Building the Kantorovich potential of three electrons on 13 sites of a square lattice

A finite lattice model has three electrons, at most one per site. The sites are A (1,0), B (2,0), C (3,0), D (0,1), E (1,1), F (2,1), G (3,1), H (0,2), J (1,2), K (4,2), L (1,3), M (2,3), P (2,4):

    A B C
  D E F G
  H J     K
    L M
      P

The screened pair energy 100 exp(−r/5)/r is rounded to w = 82, 53, 34, 29, 20, 18, 17, 13, 11, 11 at squared distances r² = 1, 2, 4, 5, 8, 9, 10, 13, 16, 17. The mean occupations are ρ = A 0.1, B 0.1, C 0.4, D 0.3, E 0.1, F 0.3, G 0.3, H 0.3, J 0.1, K 0.3, L 0.4, M 0.2, P 0.1. A plan is a mixture of configurations (lists of occupied sites) with these means, and V is the least mean repulsion of any plan. No quantum state with these occupations has less.

The pair energies are
   B  C  D  E  F  G  H  J  K  L  M  P
A 82 34 53 82 53 29 29 34 13 18 17 11
B    82 29 53 82 53 20 29 20 17 18 11
C       17 29 53 82 13 20 29 13 17 11
D          82 34 18 82 53 11 29 20 13
E             82 34 53 82 17 34 29 17
F                82 29 53 29 29 34 18
G                   17 29 53 20 29 17
H                      82 11 53 29 20
J                         18 82 53 29
K                            17 29 20
L                               82 53
M                                  82

Given any potential u on the sites, call a configuration's repulsion minus its sum of u its net energy. If c is the lowest of the 286 net energies, averaging gives V ≥ c + Σ u_i ρ_i. Start from the Hartree potential Σ_{j≠i} w_ij ρ_j, rounded: u = A 98, B 122, C 84, D 89, E 135, F 121, G 114, H 94, J 139, K 64, L 86, M 102, P 75. The lowest is BJP, with c = 69 − 122 − 139 − 75 = −267, so V ≥ −267 + 289.9 = 22.9.

If every lowest configuration has at most k electrons in a set S, but ρ(S) > k, raising u on S by δ gains δ(ρ(S) − k), until a fuller configuration ties. Each step scans many sets for an S with a large gain. It lists the configurations that are lowest, then one that ties with them soonest and its present net energy.
1. S = CDFHL has ρ = 1.7 but gets none from BJP. BHM has 1 there, at 67 − 122 − 94 − 102 = −251, so δ = 16. Now u = (98, 122, 100, 105, 135, 137, 114, 110, 139, 64, 102, 102, 75), c = −267, V ≥ 50.1.
2. S = ACDFHJKL has ρ = 2.2 but gets 1 from BHM, BJP. CEL has 2 there, at 76 − 100 − 135 − 102 = −261, so δ = 6. Now u = (104, 122, 106, 111, 135, 143, 114, 116, 145, 70, 108, 102, 75), c = −273, V ≥ 57.3.
3. S = ACDGHKLMP has ρ = 2.4 but gets at most 2 from BHM, BJP, CEL. CDL has 3 there, at 59 − 106 − 111 − 108 = −266, so δ = 7. Now u = (111, 122, 113, 118, 135, 143, 121, 123, 145, 77, 115, 109, 82), c = −287, V ≥ 60.1.
4. S = K has ρ = 0.3 but gets none from BHM, CDL, CEL, DGL. BJK has 1 there, at 67 − 122 − 145 − 77 = −277, so δ = 10. Now u = (111, 122, 113, 118, 135, 143, 121, 123, 145, 87, 115, 109, 82), c = −287, V ≥ 63.1.
5. S = ABCFGKLMP has ρ = 2.2 but gets 2 from BHM, BJK, CDL, CEL, DGL. AGL has 3 there, at 67 − 111 − 121 − 115 = −280, so δ = 7. Now u = (118, 129, 120, 118, 135, 150, 128, 123, 145, 94, 122, 116, 89), c = −301, V ≥ 64.5.
6. S = FP has ρ = 0.4 but gets none from AGL, BHM, BJK, CDL, CEL, DGL. CFH has 1 there, at 95 − 120 − 150 − 123 = −298, so δ = 3. Now u = (118, 129, 120, 118, 135, 153, 128, 123, 145, 94, 122, 116, 92), c = −301, V ≥ 65.7.
7. S = CGKP has ρ = 1.1 but gets at most 1 from AGL, BHM, BJK, CDL, CEL, CFH, DFL, DGL, FHK, FHP. CJP has 2 there, at 60 − 120 − 145 − 92 = −297, so δ = 4. Now u = (118, 129, 124, 118, 135, 153, 132, 123, 145, 98, 122, 116, 96), c = −305, V ≥ 66.1.
8. S = M has ρ = 0.2 but gets none from AGL, BJK, CDL, CEL, CFH, CJP, DGL, FHK, FHP. CDM has 1 there, at 54 − 124 − 118 − 116 = −304, so δ = 1. Now u = (118, 129, 124, 118, 135, 153, 132, 123, 145, 98, 122, 117, 96), c = −305, V ≥ 66.3.
9. S = BCFGKLMP has ρ = 2.1 but gets 2 from AGL, BJK, CDL, CDM, CEL, CFH, CHM, CJP, DGL, FHK, FHP. CFL has 3 there, at 95 − 124 − 153 − 122 = −304, so δ = 1. Now u = (118, 130, 125, 118, 135, 154, 133, 123, 145, 99, 123, 118, 97), c = −307, V ≥ 66.4.

No set is short now, yet the lowest configurations still can't be mixed into ρ. Maximizing over all potentials at once, a linear program, gives u = (115, 134, 129, 115, 135, 154, 140, 120, 138, 103, 120, 118, 101), c = −308 and V ≥ 67.1. Its lowest configurations do yield a plan, which attains that bound:
probability | configuration | repulsion | sum of u
0.2 | DGL | 18 + 29 + 20 = 67 | 375
0.2 | FHK | 29 + 29 + 11 = 69 | 377
0.1 | AGL | 29 + 18 + 20 = 67 | 375
0.1 | BJK | 29 + 20 + 18 = 67 | 375
0.1 | CDM | 17 + 17 + 20 = 54 | 362
0.1 | CEP | 29 + 11 + 17 = 57 | 365
0.1 | CFL | 53 + 13 + 29 = 95 | 403
0.1 | CHM | 13 + 17 + 29 = 59 | 367
Hence V = 0.2·67 + 0.2·69 + 0.1·67 + 0.1·67 + 0.1·54 + 0.1·57 + 0.1·95 + 0.1·59 = 67.1, which is 77.98 below the mean field, Σ_{i<j} w_ij ρ_i ρ_j = 145.08. Relative to that 77.98, the gap was 57% initially, 13% after step 2, 3.3% after step 5, 1.3% after step 7 and 0.90% after step 9.